Temple–Kato bounds from the top down for a cosine potential between two walls

(a) A particle on 0 < θ < π, with ψ = 0 at both ends, has H = −d²/dθ² + V with V = −(1/4) cos 2θ − (1/4) cos 3θ (ħ²/2m = 1). E₀ < E₁ < … are its levels. Starting from a crude lower bound on E₂, enclose E₁ and then E₀.
(b) As in (a), with V = −(1/2) cos 2θ − (1/4) cos 3θ.
(c) As in (a), with V = −2 cos 2θ − (1/4) cos 3θ.

Bounds are rounded outwards (lower ones down, upper ones up), and energy variances are rounded up. Gaps and percentages come from the rounded numbers as printed.

(a) Writing ψ = f(θ) sin θ turns H into −∇² + V on f, where ∇²f = f″ + 2f′ cot θ, with weight sin²θ, and V gains the constant 1. With c = cos θ ∈ [−1, 1] and the constant 1 included, V = −c³ − c²/2 + 3c/4 + 5/4.

Without V, level n is n(n + 2). Since
  V − 1/2 = −c³ − c²/2 + 3c/4 + 3/4 = (1 − c)[(c + 3/4)² + 3/16] ≥ 0
min–max gives E₂ ≥ 8 + 1/2 = 17/2.

Write η for a state's mean energy and σ² for its variance. For χ = c, (H − 4)χ = −c⁴ − c³/2 + 3c²/4 + c/4. Averaging over the normalized measure, ⟨cⁿ⁺²⟩/⟨cⁿ⟩ = (n + 1)/(n + 4) and odd moments vanish, so ⟨c²⟩ = 1/4, ⟨c⁴⟩ = 1/8, ⟨c⁶⟩ = 5/64 and ⟨c⁸⟩ = 7/128. Then
  ‖χ‖² = ⟨c²⟩ = 1/4
  (χ, (H − 4)χ) = ⟨−c⁵ − c⁴/2 + 3c³/4 + c²/4⟩ = −1/16 + 1/16 = 0
  ‖(H − 4)χ‖² = ⟨c⁸ + c⁷ − 5c⁶/4 − 5c⁵/4 + 5c⁴/16 + 3c³/8 + c²/16⟩ = 7/128 − 25/256 + 5/128 + 1/64 = 3/256
so η₁ = 4 and σ₁² = (3/256)/(1/4) = 3/64. As (H − E₁)(H − 17/2) ≥ 0, E₁ ≥ 4 − (3/64)/(17/2 − 4) = 383/96 > 3.9895.

Now E₁ ≥ 31/8 serves in Temple's inequality for the lowest level. For f = 1, (H − 5/4)f = −c³ − c²/2 + 3c/4. With the same moments,
  (f, (H − 5/4)f) = ⟨−c³ − c²/2 + 3c/4⟩ = −1/8
  ‖(H − 5/4)f‖² = ⟨c⁶ + c⁵ − 5c⁴/4 − 3c³/4 + 9c²/16⟩ = 5/64 − 5/32 + 9/64 = 1/16
so η = 5/4 − 1/8 = 9/8 and σ² = 1/16 − (1/8)² = 3/64. Thus E₀ ≥ 9/8 − (3/64)/(31/8 − 9/8) = 195/176 > 1.1079.

Since E₀ ≤ 9/8, also (H − 9/8)(H − E₁) ≥ 0, and χ gives Kato's E₁ ≤ 4 + (3/64)/(4 − 9/8) = 739/184 < 4.0164.

So 1.1079 ≤ E₀ ≤ 1.1250, a gap of 1.1% of the zero-point energy (1.62). Numerically (uncertified) E₀ ≈ 1.11664. On the same scale the lower bound misses it by 0.54%, and the upper by 0.52%. The interval 3.9895 ≤ E₁ ≤ 4.0164, around the numerical 4.00326, is 0.93% of the numerical spacing. Note that η₁ ≈ 4.00000 lies below E₁, so it is no upper bound.

(b) With c = cos θ ∈ [−1, 1] and the constant 1 included, V = −c³ − c² + 3c/4 + 3/2.

Without V, level n is n(n + 2). Since
  V − 1/4 = −c³ − c² + 3c/4 + 5/4 = (1 − c)[(c + 1)² + 1/4] ≥ 0
min–max gives E₂ ≥ 8 + 1/4 = 33/4.

For χ = c, (H − 4)χ = −c⁴ − c³ + 3c²/4 + c/2. Averaging over the normalized measure, ⟨cⁿ⁺²⟩/⟨cⁿ⟩ = (n + 1)/(n + 4) and odd moments vanish, so ⟨c²⟩ = 1/4, ⟨c⁴⟩ = 1/8, ⟨c⁶⟩ = 5/64 and ⟨c⁸⟩ = 7/128. Then
  ‖χ‖² = ⟨c²⟩ = 1/4
  (χ, (H − 4)χ) = ⟨−c⁵ − c⁴ + 3c³/4 + c²/2⟩ = −1/8 + 1/8 = 0
  ‖(H − 4)χ‖² = ⟨c⁸ + 2c⁷ − c⁶/2 − 5c⁵/2 − 7c⁴/16 + 3c³/4 + c²/4⟩ = 7/128 − 5/128 − 7/128 + 1/16 = 3/128
so η₁ = 4 and σ₁² = (3/128)/(1/4) = 3/32. As (H − E₁)(H − 33/4) ≥ 0, E₁ ≥ 4 − (3/32)/(33/4 − 4) = 541/136 > 3.9779.

Now E₁ ≥ 31/8 serves in Temple's inequality for the lowest level. For f = 1 − c/12 + c²/6, (H − 1)f = −c⁵/6 − c⁴/12 − 19c³/24 + 17c²/48 + 11c/24 + 1/6. With ⟨c¹⁰⟩ = 21/512 as well,
  ‖f‖² = ⟨c⁴/36 − c³/36 + 49c²/144 − c/6 + 1⟩ = 1/288 + 49/576 + 1 = 209/192
  (f, (H − 1)f) = ⟨−c⁷/36 − 7c⁵/24 + c⁴/24 − 143c³/192 + 11c²/32 + 4c/9 + 1/6⟩ = 1/192 + 11/128 + 1/6 = 33/128
  ‖(H − 1)f‖² = ⟨c¹⁰/36 + c⁹/36 + 13c⁸/48 + c⁷/72 + 239c⁶/576 − 133c⁵/192 − 1447c⁴/2304 + 35c³/576 + 21c²/64 + 11c/72 + 1/36⟩ = 7/6144 + 91/6144 + 1195/36864 − 1447/18432 + 21/256 + 1/36 = 979/12288
so η = 1 + (33/128)/(209/192) = 47/38 and σ² = (979/12288)/(209/192) − (9/38)² = 395/23104. Thus E₀ ≥ 47/38 − (395/23104)/(31/8 − 47/38) = 3947/3208 > 1.2303.

Since E₀ ≤ 47/38, also (H − 47/38)(H − E₁) ≥ 0, and χ gives Kato's E₁ ≤ 4 + (3/32)/(4 − 47/38) = 2259/560 < 4.0340.

So 1.2303 ≤ E₀ ≤ 1.2369, a gap of 0.33% of the zero-point energy (1.99). Numerically (uncertified) E₀ ≈ 1.23542. On the same scale the lower bound misses it by 0.26%, and the upper by 0.074%. The interval 3.9779 ≤ E₁ ≤ 4.0340, around the numerical 3.99946, is 2.0% of the numerical spacing.

(c) With c = cos θ ∈ [−1, 1] and the constant 1 included, V = −c³ − 4c² + 3c/4 + 3.

Without V, level n is n(n + 2). Since
  V + 5/4 = −c³ − 4c² + 3c/4 + 17/4 = (1 − c)[(c + 1)(c + 4) + 1/4] ≥ 0
min–max gives E₂ ≥ 8 − 5/4 = 27/4.

For χ = c, (H − 4)χ = −c⁴ − 4c³ + 3c²/4 + 2c. Averaging over the normalized measure, ⟨cⁿ⁺²⟩/⟨cⁿ⟩ = (n + 1)/(n + 4) and odd moments vanish, so ⟨c²⟩ = 1/4, ⟨c⁴⟩ = 1/8, ⟨c⁶⟩ = 5/64 and ⟨c⁸⟩ = 7/128. Then
  ‖χ‖² = ⟨c²⟩ = 1/4
  (χ, (H − 4)χ) = ⟨−c⁵ − 4c⁴ + 3c³/4 + 2c²⟩ = −1/2 + 1/2 = 0
  ‖(H − 4)χ‖² = ⟨c⁸ + 8c⁷ + 29c⁶/2 − 10c⁵ − 247c⁴/16 + 3c³ + 4c²⟩ = 7/128 + 145/128 − 247/128 + 1 = 33/128
so η₁ = 4 and σ₁² = (33/128)/(1/4) = 33/32. As (H − E₁)(H − 27/4) ≥ 0, E₁ ≥ 4 − (33/32)/(27/4 − 4) = 29/8 = 3.625.

Now E₁ ≥ 18/5 serves in Temple's inequality for the lowest level. For f = 1 − c/6 + 2c²/3, (H − 2)f = −2c⁵/3 − 5c⁴/2 + c³/6 + 15c²/8 + c/12 − 1/3. With ⟨c¹⁰⟩ = 21/512 as well,
  ‖f‖² = ⟨4c⁴/9 − 2c³/9 + 49c²/36 − c/3 + 1⟩ = 1/18 + 49/144 + 1 = 67/48
  (f, (H − 2)f) = ⟨−4c⁷/9 − 14c⁶/9 − 5c⁵/36 − 23c⁴/18 − 13c³/144 + 59c²/36 + 5c/36 − 1/3⟩ = −35/288 − 23/144 + 59/144 − 1/3 = −59/288
  ‖(H − 2)f‖² = ⟨4c¹⁰/9 + 10c⁹/3 + 217c⁸/36 − 10c⁷/3 − 227c⁶/24 + 47c⁵/72 + 3001c⁴/576 + 29c³/144 − 179c²/144 − c/18 + 1/9⟩ = 7/384 + 1519/4608 − 1135/1536 + 3001/4608 − 179/576 + 1/9 = 31/512
so η = 2 + (−59/288)/(67/48) = 745/402 and σ² = (31/512)/(67/48) − (59/402)² < 0.0219. Thus E₀ ≥ 745/402 − 0.0219/(18/5 − 745/402) > 1.8406.

Since E₀ ≤ 745/402, also (H − 745/402)(H − E₁) ≥ 0, and χ gives Kato's E₁ ≤ 4 + (33/32)/(4 − 745/402) = 61865/13808 < 4.4804.

So 1.8406 ≤ E₀ ≤ 1.8533, a gap of 0.31% of the zero-point energy (4.10). Numerically (uncertified) E₀ ≈ 1.85172. On the same scale the lower bound misses it by 0.27%, and the upper by 0.039%. The interval 3.6250 ≤ E₁ ≤ 4.4804, around the numerical 3.92229, is 41% of the numerical spacing.